Young-diagram inequalities for an SU(3) strip with three sites, one hexagon and one octagon per cell

For each n ∈ ℤ, the sites aₙ, bₙ and cₙ have three states (colours), P swaps two sites, and

H = Σₙ [P(aₙ, bₙ) + P(bₙ, aₙ₊₁) + P(aₙ, cₙ) + P(cₙ, aₙ₊₂)].

Bound the ground-state energy per cell, e, in exact rationals.

Bounds are rounded outwards (lower ones down, upper ones up), but values after ≈ are rounded to the nearest. The gap and percentages come from the printed bounds, and the one after “at most” is rounded up.

Averaged over n, let x = ⟨P(aₙ, bₙ) + P(bₙ, aₙ₊₁)⟩/2 and y = ⟨P(aₙ, cₙ) + P(cₙ, aₙ₊₂)⟩/2, so that e = 2x + 2y. A block here is two groups of sites, with one coupling inside each and one between them. The sum P(A) of all swaps in a group equals Σ(column − row) over the boxes of its Young diagram, which has at most three rows and is written by row lengths. The swaps across are P(A; B) = P(A ∪ B) − P(A) − P(B), and α⊗β → γ gives the diagrams of A, B and A ∪ B. A block's lowest level, averaged over its images under the lattice's symmetries, is a linear inequality on the means, and a linear program combines these.

Single bonds give x ≥ −1 and y ≥ −1, so e ≥ −2 − 2 = −4. Such blocks of three gain nothing in x and y alone.

Blocks of four sites:
- P(b₁, b₂, c₂; a₂) is least for [21]⊗[1] → [211], at −2 − 0 = −2, so 2x + y ≥ −2 (the last optimum had −3).
- P(c₁, b₂, c₃; a₃) is least for [21]⊗[1] → [211], at −2 − 0 = −2, so x + 2y ≥ −2 (was −3).
Then e = (2/3)(2x + y) + (2/3)(x + 2y) ≥ −4/3 − 4/3 = −8/3 ≈ −2.6667. An optimal point is x = −2/3, y = −2/3.

Blocks of five sites:
- P(c₁, b₂, b₃, c₃; a₃) is least for [22]⊗[1] → [221], at −2 − 0 = −2, tied with [31]⊗[1] → [311], so x + y ≥ −1 (was −4/3).
Then e = 2(x + y) ≥ −2. An optimal point is x = −1, y = 0. Such blocks of six gain nothing in x and y alone.

All two-group blocks of up to six among nine consecutive sites (ordered a₁, b₁, c₁, a₂, …), with 16 unknowns, stay at −2.

From above, take products of antisymmetrized blocks. A swap is −1 inside one, and between blocks its mean is the chance of equal colours. Periods of 1, 2, 3 and 4 cells were searched.
- Single sites, repeated every cell: give colour 1 to a₁ and colour 2 to b₁, c₁. Then x = 0 and y = 0, so e ≤ 0.
- Pairs, repeated every two cells: antisymmetrize a₁b₁ in colours {1, 2} and a₂b₂ in colours {1, 3}; give colour 2 to c₂ and colour 3 to c₁. Then x = (−2×1 + 2×1/4)/4 = −3/8 and y = 0, so e ≤ −3/4 = −0.75.
- Up to three sites, repeated every cell: antisymmetrize a₁b₁c₁ in a singlet. Then x = (−1 + 1/3)/2 = −1/3 and y = (−1 + 1/3)/2 = −1/3, so e ≤ −4/3 ≈ −1.3333.

Numerically, weighted clusters of 9 sites certify e ≥ −2.00001 (2 s for the best cluster tried), and a matrix-product state of bond dimension 32 certifies e ≤ −1.823 (6 s). The gap between the rational bounds −2 and −4/3 is 0.667, about 21% of the best upper bound's depth below the infinite-temperature energy of 4/3. By the numerical bounds, the rational lower bound's own error is at most 27% of that gap.

The matrix-product state has x = −0.497 and y = −0.415 (uncertified).

With coupling J on the y bonds, e = 2x + 2Jy. The inequalities above give:

J | optimal x, y | e ≥
0 to 1 | −1, 0 | −2
1 to 4 | 0, −1 | −2J